A particle in a polyiamond of 22 triangles

·· ▲A ▼B ▲C ▼D ▲E ··
▲F ▼G ▲H ▼I ▲J ▼K ▲L
▼M ▲N ▼O ▲P ▼Q ▲R ··
▲S ▼T ▲U ▼V ·· ·· ··

These equilateral triangles of side 1 are joined along their common edges. Bound the lowest eigenvalue λ₁ of the continuum −∇² with hard walls. Is the uncorrected Crouzeix–Raviart level a lower bound?

Bounds are rounded outwards (lower ones down, upper ones up), and the tabulated levels μ are rounded down. Gaps and percentages come from the printed numbers.

The area is 11√3/2, so Faber–Krahn gives λ₁ ≥ 1.907. Along the three lattice directions, chord lengths ℓ are at most (4, 4, 3) in H, I and J; (4, 3, 3) in C, F, G, N, O, P and Q; (3, 3, 3) in A, B and M. Each chord costs at least π²/ℓ², |∇ψ|² is 2/3 of the three squared derivatives' sum, and no triangle, listed or not, has a smaller Σ1/ℓ² than the first, so λ₁ ≥ (2π²/3)(1/16 + 1/16 + 1/9) ≥ 1.553.

Crouzeix–Raviart functions are linear on each triangle and match only at edge midpoints. Their lowest level μ obeys μu = 16u − 4s, where s sums u over the other edges of an edge's two triangles. By Collatz–Wielandt, the largest s/u for any positive u on the 26 inner edges bounds μ from below:

edge | u | s | s/u ≤
AB | 23 | 41 + 39 = 80 | 3.479
AG | 41 | 23 + 41 + 78 = 142 | 3.464
BC | 39 | 23 + 39 + 75 = 137 | 3.513
CD | 39 | 39 + 75 + 21 = 135 | 3.462
CI | 75 | 39 + 39 + 96 + 89 = 263 | 3.507
DE | 21 | 39 + 33 = 72 | 3.429
EK | 33 | 21 + 65 + 28 = 114 | 3.455
FG | 41 | 41 + 24 + 78 = 143 | 3.488
FM | 24 | 41 + 43 = 84 | 3.500
GH | 78 | 41 + 41 + 96 + 96 = 274 | 3.513
HI | 96 | 75 + 78 + 96 + 89 = 338 | 3.521
HO | 96 | 78 + 96 + 78 + 85 = 337 | 3.511
IJ | 89 | 75 + 96 + 65 + 77 = 313 | 3.517
JK | 65 | 33 + 89 + 77 + 28 = 227 | 3.493
JQ | 77 | 89 + 65 + 73 + 43 = 270 | 3.507
KL | 28 | 33 + 65 = 98 | 3.500
MN | 43 | 24 + 78 + 49 = 151 | 3.512
NO | 78 | 96 + 43 + 49 + 85 = 273 | 3.500
NT | 49 | 43 + 78 + 22 + 27 = 170 | 3.470
OP | 85 | 96 + 78 + 73 + 52 = 299 | 3.518
PQ | 73 | 77 + 85 + 52 + 43 = 257 | 3.521
PV | 52 | 85 + 73 + 23 = 181 | 3.481
QR | 43 | 77 + 73 = 150 | 3.489
ST | 22 | 49 + 27 = 76 | 3.455
TU | 27 | 49 + 22 + 23 = 94 | 3.482
UV | 23 | 52 + 27 = 79 | 3.435

So μ ≥ 16 − 4×169/48 = 23/12, from HI. Liu's bound 1/λ₁ ≤ 1/μ + (0.1893h)² allows for what such functions miss on triangles of side h. With h = 1 it gives λ₁ ≥ 1.793. From above, take a continuous piecewise linear ψ with these values on the lattice with h = 1/2, where dots lie on the wall:

         ·   ·   ·   ·   ·
       ·   6   9   8   5   ·
     ·   9  15  15  12   6   ·
   ·   9  17  20  17  10   3   ·
 ·   6  15  20  19  12   ·   ·   ·
   ·   9  16  17  12   5   ·
     ·   9  12   9   ·   ·   ·
   ·   3   5   5   ·
 ·   ·   ·   ·   ·

With Σψ² = 4411 and Σψψ′ = 11385 over neighbouring pairs, λ₁ ≤ 32(13233 − 11385)/(13233 + 11385) ≤ 2.403. On finer meshes, the same two methods give:

h | edges | μ | lower | upper | gap/upper | time
1/2 | 118 | 2.1468 | 2.106 | 2.396 | 12% | 10 ms
1/4 | 500 | 2.2071 | 2.1962 | 2.2920 | 4.2% | 20 ms
1/8 | 2056 | 2.2292 | 2.2264 | 2.2597 | 1.5% | 50 ms
1/16 | 8336 | 2.23751 | 2.2368 | 2.2490 | 0.54% | 0.5 s (also bounding λ₂ to λ₅)

Given λ₂ ≥ 4.8 from the last mesh, Lehmann–Goerisch with 1657 quartic functions narrows this to 2.242801 ≤ λ₁ ≤ 2.242847.

At h = 1, μ ≈ 1.982. With λ₁ ≈ 2.2428, and from h = 1 to 1/16, μ/λ₁ − 1 is −12%, −4.3%, −1.6%, −0.61% and −0.24%. So μ isn't seen to exceed λ₁ on these meshes, though only Liu's term guarantees a bound. That term accounts for 30% of the slack at h = 1/2 and 12% at 1/16.